Inner projections for two electrons on a sphere around a magnetic monopole, with screened Coulomb repulsion

Two electrons on a sphere that is pierced evenly by two flux quanta have H = ½(π₁² + π₂²) + V, with V = 50/(r + r³) along the chord r, for unit radius. The π are kinetic momenta, every Landau level is kept, and there is no Zeeman term. E is the lowest level with total angular momentum 0, whose states are spatially symmetric.

Bounds are rounded outwards (lower ones down, upper ones up). Gaps come from the printed numbers.

Write the state as f(r) times the free state in the lowest Landau level. On f, H = 1 + K + V, and means ⟨…⟩ have the weight r⁵ on [0, 2]. Here Krᵏ = ¼k(k + 6) rᵏ − k(k + 4) rᵏ⁻², so Kr = −5/r + (7/4)r and Kr² = −12 + 4r². Its levels are 0, 4, 10, 18, … ⟨Krᵏ⟩ = 0 and ⟨r⟩ = 12/7 give ⟨r⁻¹⟩ = 3/5, ⟨r²⟩ = 3, ⟨r³⟩ = 16/3, ⟨r⁴⟩ = 48/5, ⟨r⁵⟩ = 192/11, ⟨r⁶⟩ = 32 and ⟨r⁷⟩ = 768/13.

Schwarz's inequality gives V ≥ |g⟩⟨g|/⟨g²/V⟩ for any g. Choosing g = (K − ε)f makes this weaker repulsion solvable: it lifts as many of K's levels above ε as the quadratic form G = ⟨fg⟩ + ⟨g²/V⟩ has negative directions. Try f = 1 + 10r, with Kf = −50/r + (35/2)r and 1/V = (r + r³)/50:
⟨f²⟩ = ⟨1 + 20r + 100r²⟩ = 1 + 240/7 + 300 = 2347/7
⟨f Kf⟩ = ⟨−50/r − 500 + (35/2)r + 175r²⟩ = −30 − 500 + 30 + 525 = 25
⟨(r + r³)f²⟩ = ⟨r + 20r² + 101r³ + 20r⁴ + 100r⁵⟩ = 12/7 + 60 + 1616/3 + 192 + 19200/11 = 586240/231
⟨(r + r³)f Kf⟩ = ⟨−50 − 500r − (65/2)r² − 325r³ + (35/2)r⁴ + 175r⁵⟩ = 223871/462
⟨(r + r³)(Kf)²⟩ = ⟨2500/r + 750r − (5775/4)r³ + (1225/4)r⁵⟩ = 1500 + 9000/7 − 7700 + 58800/11 = 33200/77.
So G ≈ 33.623 − 354.67ε + 50.757ε², negative from 0.096 to 6.891. K's next level is 4, so this proves only E − 1 ≥ 4.

At ε = 6.763, two levels must be lifted:
f = 1 + 0.613r − 0.638r²
g = −3.065/r + 0.893 − 3.072969r + 1.762794r²
⟨fg⟩ ≈ −0.4515
⟨g²/V⟩ ≈ 0.1394;
f = 1 − 2.36r + 1.5r²
g = 11.8/r − 24.763 + 11.83068r − 4.1445r²
⟨fg⟩ ≈ ⟨11.8/r − 52.611 + 87.97136r − 69.2094r² + 27.52704r³ − 6.21675r⁴⟩ ≈ −15.2211
⟨g²/V⟩ ≈ ⟨2.7848/r − 11.68814 + 20.633r − 25.36287r² + 24.75271r³ − 15.63602r⁴ + 7.248048r⁵ − 1.96129r⁶ + 0.3435376r⁷⟩ ≈ 15.2189.
G ≈ [[−0.3121, −0.000945], [−0.000945, −0.0022]] is negative definite, so E − 1 ≥ 6.763. Bazley's projection on 1, 2, 4 and 8 of K's eigenfunctions gives 4.000, 6.755, 6.7663550 and 6.766356390.

Building f from the first n of 1, r, r², …, with Rayleigh–Ritz in the same, encloses E − 1. Gaps are relative to V's shift of this level, about 6.77.
n | lower | upper | gap | time
2 | 6.72 | 6.91 | 2.8% | 50 ms
3 | 6.7638 | 6.7709 | 0.10% | 10 ms
4 | 6.7663548 | 6.7663588 | 5.9×10⁻⁵% | 10 ms
6 | 6.766356350 | 6.766356412 | 9.2×10⁻⁷% | 20 ms
So, with Bazley's lower bound, 7.766356390 ≤ E ≤ 7.766356412.